Confining the equilibrium size of ²Σ⁺ in three electrons on charges 1, 3/2, 1 and 1 (line)

Three electrons move in the continuum around fixed point charges: X(1), X(2), X(3) and X(4) lie on a line in that order, with spacing R. In atomic units Ĥ = h₁ + h₂ + h₃ + 1/r₁₂ + 1/r₁₃ + 1/r₂₃ + C/R, with h = −∇²/2 − 1/r_X(1) − (3/2)/r_X(2) − 1/r_X(3) − 1/r_X(4). Here C/R is the centres' exact repulsion, so C is 1/1 + 2·(3/2)/1 + 1/2 + (3/2)/2 + 1/3 ≈ 5.583. The point group is C∞v, of whose rotations about the z axis only multiples of 45° are used to sort the states. E(R) is the lowest level in ²Σ⁺ (totally symmetric). Where is its minimum, with the shape held fixed?

Bounds are rounded outwards (lower ones down, upper ones up), C is rounded down in the bound for small R, and each chord's constant term comes from its rounded slope. Gaps and percentages come from the printed numbers, and the gaps are rounded up.

At each size, h is replaced by certified lower bounds on its levels, and 1/r₁₂ by the smaller (Q r₁₂ Q)⁻¹ on a set Q of orbital pairs. That is Bazley's lower bound on E, and it also gives a ρ below the next level. A normalized ψ of K correlated Gaussians gives the upper bound λ, with residual r = (Ĥ − λ)ψ. For a shift c that makes Ĥ + c positive, (Ĥ − E)(Ĥ − ρ)/(Ĥ + c) ≥ 0. This weighted form of Temple's inequality puts E within the gap μ(ρ + c)/(ρ − λ) of λ, for a certified μ ≥ ⟨r|(Ĥ + c)⁻¹|r⟩, rounded up far enough to cover the rounding of λ. An uncertified scan with a small basis locates the well and guides the choice of sizes. At R = 1.89, where ρ = −2.079 and c = 10.046:

K | λ | weighted gap
16 | −2.291 | 0.0592·7.967/0.212 ≤ 2.225
32 | −2.316 | 0.0270·7.967/0.237 ≤ 0.908
64 | −2.326 | 0.0114·7.967/0.247 ≤ 0.368
128 | −2.330 | 0.00345·7.967/0.251 ≤ 0.110
256 | −2.3317 | 0.000933·7.967/0.2527 ≤ 0.0295

The well's lowest upper bound is U = −2.3317, at R = 1.89. Other sizes, each with its own c, can do with fewer Gaussians where they lie well above that:

R | Bazley | ρ | K | λ | weighted gap | best lower bound L | seconds
0.9 | −1.7601 | −1.108 | 128 | −1.6723 | 0.00323·10.789/0.5643 ≤ 0.0618 | −1.7341 | 64
1.45 | −2.3253 | −1.908 | 256 | −2.2754 | 0.000942·8.142/0.3674 ≤ 0.0209 | −2.2963 | 190
1.89 | −2.3831 | −2.079 | 256 | −2.3317 | 0.000933·7.967/0.2527 ≤ 0.0295 | −2.3612 | 200
2.6 | −2.3271 | −2.121 | 256 | −2.2829 | 0.000865·8.432/0.1619 ≤ 0.0451 | −2.3271 | 200
2.9 | −2.2971 | −2.120 | 256 | −2.2530 | 0.000814·8.355/0.1330 ≤ 0.0512 | −2.2971 | 190
3.2 | −2.2791 | −2.129 | 256 | −2.2241 | 0.000755·8.527/0.0951 ≤ 0.0677 | −2.2791 | 180
4.8 | −2.1577 | −2.118 | 64 | −2.110 | no bound | −2.1577 | 69
8 | −2.0979 | −2.099 | 64 | −2.062 | no bound | −2.0979 | 42

Scaling lengths by R turns R²Ĥ into a kinetic energy plus R times a fixed potential, so R²E is concave and lies above its chords. Between sizes a and b, R²(E − U) is therefore at least its own chord less |U|(R − a)(b − R). Give each size with L > U the reach w = R√((L − U)/|U|), rounded down. By Cauchy–Schwarz, E stays above U between two sizes whose reaches add up to more than the step between them:

R | L − U | w | w + next w, against the step
0.9 | 0.5976 | 0.455 | 0.633 > 0.55
1.45 | 0.0354 | 0.178 | —
1.89 | −0.0295 | no reach | —
2.6 | 0.0046 | 0.115 | 0.468 > 0.3
2.9 | 0.0346 | 0.353 | 0.833 > 0.3
3.2 | 0.0526 | 0.48 | 1.79 > 1.6
4.8 | 0.1740 | 1.31 | 3.84 > 3.2
8 | 0.2338 | 2.53 | —

For small R, uniting the centres and dropping the electrons' repulsion (1s² 2s, charge 9/2) gives E ≥ −22.78125 + 5.5833/R, which is at least 5.13 up to R = 0.2. Its reach there is 0.357, and 0.812 > 0.7 joins it to R = 0.9. Over R ≤ 8, then, E is lowest between R = 1.45 and 2.6 (±28%), which proves a local minimum. The chords there, rounded down to R²E ≥ 7.0570 − 8.1966R and 10.9894 − 10.2772R, keep E above −2.381 and −2.403, so that minimum is in [−2.403, −2.3317]. Reaching R = 8 from there costs at least 0.2338. The minimum is between 0.2067 and 0.278 below separated centres with one 1s electron on a charge 3/2, one 1s electron on a charge 1 and one 1s electron on another charge 1 (−9/8 − 1/2 − 1/2 = −2.125), a depth known to ±15%. Other ways of breaking up, or of changing shape, may lie lower.